Choosing moments to bound the energy of a C₁₀H₁₀ hydrocarbon with one hexagon in the Pariser–Parr–Pople model

The molecule is C₁₀H₁₀, with the SMILES C=CC1=CC=CC(=C)C1=C. Its 10 carbons, numbered in that order, have one π orbital each, and the 10 bonds are 1–2–…–8, 9–10, 3–9 and 7–9. The Hamiltonian is H = −t Σ hᵢⱼ + U Σ nᵢ↑nᵢ↓ + Σ Vᵢⱼ(nᵢ − 1)(nⱼ − 1), where hᵢⱼ = Σσ (c†ᵢσ cⱼσ + h.c.) hops along a bond. Here t = 2.4 eV and U = 11.26 eV. The geometry is idealized as flat, with bonds of 1.4 Å, regular rings, radial bonds from the rings and 120° angles in the chains; 1–2–3–9 is trans. The last sum has each pair of atoms once. At r Å apart, Vᵢⱼ is Ohno's form U/√(1 + (Ur/14.4)²) rounded to 0.01 eV, which at the shortest distances gives 7.59 eV at 1.40 Å, 5.25 eV at 2.425 Å and 4.68 eV at 2.80 Å.

E₀ is the lowest energy of this finite lattice model with 10 π electrons. Which of 11 families of constraints raise a lower bound on it most cheaply?

Bounds are rounded outwards (lower ones down, upper ones up), and in the table of candidates, shares between 1.5% and 2% are rounded down. Unless stated otherwise, gaps and percentages come from the printed numbers.

The Hückel levels are ±5.483, ±3.682, ±3.081, ±2.022 and ±0.633 eV, so 10 free electrons close a shell below a gap of 1.266 eV, at a total of −29.80 eV. With the interaction, the best determinant found, which breaks spin symmetry with |n↑ − n↓| up to 0.64, gives E₀ ≤ −19.751 eV, and a Lanczos vector of spin 0 over 63,504 determinants gives E₀ ≤ −21.221 eV. Their difference, 1.470 eV, serves as the correlation energy.

A ground state makes the matrix ⟨A†B⟩ positive semidefinite for A, B in any list of operators, and has ⟨A†(Σnᵢ − 10)⟩ = 0, so the least ⟨H⟩ under these conditions is a lower bound. The first list has 1, cᵢσ, nᵢ, nᵢ↑nᵢ↓, cᵢ↑cᵢ↓, the spins Sᵢ and their adjoints. Averaging over spin rotations and particle–hole conjugation leaves 215 unknown moments, and the bound is −29.802 eV, which up to rounding is no better than dropping the interaction. No state has the optimal moments found. They make atom 2 empty, single and double with probabilities p₀ = 0.000, p₁ = 1.000 and p₂ = 0.000, for which Cauchy–Schwarz limits √(⟨h₁₂⟩² + ⟨h₂₃⟩²) to √(8p₁)(√p₀ + √p₂) = 0.00, yet they have √(1.775² + 0.880²) = 1.98.

At atom 3 the equations of motion are
  [c₃↑, H] = −2.4c₂↑ − 2.4c₄↑ − 2.4c₉↑ + 11.26n₃↓c₃↑ + φc₃↑,
  [n₃↓c₃↑, H] = 11.26n₃↓c₃↑ + φn₃↓c₃↑ − 2.4(n₃↓c₂↑ − S⁻₃c₂↓ + c†₂↓c₃↑c₃↓) − 2.4(n₃↓c₄↑ − S⁻₃c₄↓ + c†₄↓c₃↑c₃↓) − 2.4(n₃↓c₉↑ − S⁻₃c₉↓ + c†₉↓c₃↑c₃↓),
where φ = 7.59(n₂ − 1) + 7.59(n₄ − 1) + 7.59(n₉ − 1) + 5.25(n₁ − 1) + … is the potential of the other atoms.
They suggest some of these 11 candidates, each taken together with adjoints, spin-rotated images and i ↔ j:
- Hubbard operators: nᵢ↓cᵢ↑ on the 10 atoms
- bond hops: c†ᵢσ cⱼσ′ on the 10 bonds
- bond pairs: cᵢσ cⱼσ′ on the 10 bonds
- spin-dressed electrons: Sᶻᵢcⱼ↑ + S⁻ᵢcⱼ↓ on the 10 bonds
- charge-dressed electrons: nᵢcⱼ↑ on the 10 bonds
- pair-dressed holes: c†ⱼ↓cᵢ↑cᵢ↓ on the 10 bonds
- assisted hops: Σσ (nᵢ,−σ − ½)c†ᵢσ cⱼσ on the 10 bonds
- distant spin dressings: Sᶻᵢcₖ↑ + S⁻ᵢcₖ↓ on the 13 pairs i, k two bonds apart
- two-site density matrices: ρ ⪰ 0 on the 10 bonds
- three-site density matrices: ρ ⪰ 0 on the 13 connected triples
- stationarity conditions: ⟨[H, A†B]⟩ = 0, true of any eigenstate, for A and B of the form cᵢ↑ or nᵢ↓cᵢ↑

Each round tries every candidate left. The table gives the share of the remaining gap that it closes, and in brackets the moments that it adds. Of those that close at least 2% and a third of the round's largest share, the best per added moment is kept. A row ends when its family is kept. We stop after six rounds. Figures for sets whose bounds aren't printed use unrounded values.

candidate | round 1 | round 2 | round 3 | round 4 | round 5 | round 6
Hubbard operators | 52% (65)
bond hops | 80% (247) | 64% (247)
bond pairs | 29% (90) | 0% (90) | 7% (64) | 5% (64) | 9% (64)
spin-dressed electrons | 0% (167) | 8% (237) | 18% (224) | 37% (352)
charge-dressed electrons | 44% (167) | 54% (237) | 24% (224)
pair-dressed holes | 32% (144) | 1.7% (224) | 11% (198) | 22% (352) | 22% (480) | 15% (480)
assisted hops | 30% (504) | 2% (494) | 7% (468) | 19% (416) | 9% (416) | 7% (416)
distant spin dressings | 0% (247) | 8% (351) | 14% (351) | 24% (553) | 14% (677) | 14% (677)
two-site density matrices | 25% (10) | 8% (0) | 4% (0) | 3% (0) | 6% (0) | 1% (0)
three-site density matrices | 57% (478) | 37% (442) | 22% (377) | 16% (325) | 20% (273) | 13% (273)
stationarity conditions | 0% (90) | 0% (90) | 0% (90) | 0% (90) | 0% (90) | 0% (90)

round | added | moments | largest block | seconds for the kept set | E₀ ≥ | gap/correlation energy
1 | Hubbard operators | 280 | 20 | 0.1 | −25.327 | 279%
2 | bond hops | 527 | 21 | 0.4 | −22.719 | 102%
3 | charge-dressed electrons | 751 | 40 | 0.6 | −22.358 | 77%
4 | spin-dressed electrons | 1103 | 60 | 1.7 | −21.932 | 48%
5 | bond pairs | 1167 | 60 | 1.8 | −21.868 | 44%
6 | three-site density matrices | 1440 | 60 | 4.1 | −21.784 | 38%

The spin-dressed electrons work together with the Hubbard operators: they raise the bound by under 0.001 eV in round 1, but by 0.335 eV in round 2. Once the bond hops are in, the gain from charge-dressed electrons falls from 2.216 eV to 0.361 eV. Leaving one family out of the final set multiplies its gap by 1.24 (Hubbard operators), 2.3 (bond hops), 1.32 (charge-dressed electrons), 1.69 (spin-dressed electrons), 1.01 (bond pairs) and 1.15 (three-site density matrices).

Here are some uncertified moments of the optima found, beside the trial state's. Some spin correlations are left out.

moment | round 1 | round 2 | round 6 | trial state
⟨n₁↑n₁↓⟩ | 0.140 | 0.143 | 0.152 | 0.158
⟨n₂↑n₂↓⟩ | 0.198 | 0.180 | 0.181 | 0.182
⟨n₃↑n₃↓⟩ | 0.218 | 0.191 | 0.196 | 0.199
⟨n₄↑n₄↓⟩ | 0.198 | 0.175 | 0.182 | 0.189
⟨n₅↑n₅↓⟩ | 0.200 | 0.181 | 0.185 | 0.191
⟨n₆↑n₆↓⟩ | 0.181 | 0.169 | 0.177 | 0.183
⟨n₇↑n₇↓⟩ | 0.226 | 0.201 | 0.201 | 0.202
⟨h₁₂⟩ | 1.633 | 1.623 | 1.661 | 1.714
⟨h₂₃⟩ | 0.957 | 0.897 | 0.819 | 0.744
⟨h₃₄⟩ | 1.245 | 1.257 | 1.305 | 1.378
⟨h₃₉⟩ | 0.922 | 0.939 | 0.881 | 0.808
⟨h₄₅⟩ | 1.237 | 1.178 | 1.108 | 1.027
⟨h₅₆⟩ | 1.363 | 1.357 | 1.394 | 1.472
⟨h₆₇⟩ | 1.054 | 1.020 | 0.968 | 0.878
⟨S₁·S₂⟩ | – | – | −0.416 | −0.432
⟨S₂·S₃⟩ | – | – | −0.112 | −0.087
⟨S₃·S₄⟩ | – | – | −0.270 | −0.277
⟨S₃·S₉⟩ | – | – | −0.118 | −0.097
⟨S₄·S₅⟩ | – | – | −0.202 | −0.159
⟨S₅·S₆⟩ | – | – | −0.306 | −0.316

With the multipliers checked in interval arithmetic, the families kept give −21.784 ≤ E₀ ≤ −21.221 eV. For the plain Hubbard model on the same graph, in units of t, here is the bracket with the first list and Hubbard operators, and the share of it that one more family closes.

model | Hubbard, U = 1t | Hubbard, U = 2t | Hubbard, U = 4t
E₀ ≤ | −10.139 | −8.289 | −5.701
E₀ ≥ | −10.306 | −8.750 | −6.589
bond hops | 0% | 0.2% | 2%
bond pairs | 0% | 0% | 0%
spin-dressed electrons | 55% | 56% | 55%
charge-dressed electrons | 20% | 18% | 19%
pair-dressed holes | 13% | 10% | 7%
assisted hops | 0% | 0% | 0%
distant spin dressings | 44% | 38% | 29%
two-site density matrices | 0% | 0% | 0%
three-site density matrices | 8% | 14% | 21%
stationarity conditions | 0% | 0% | 0%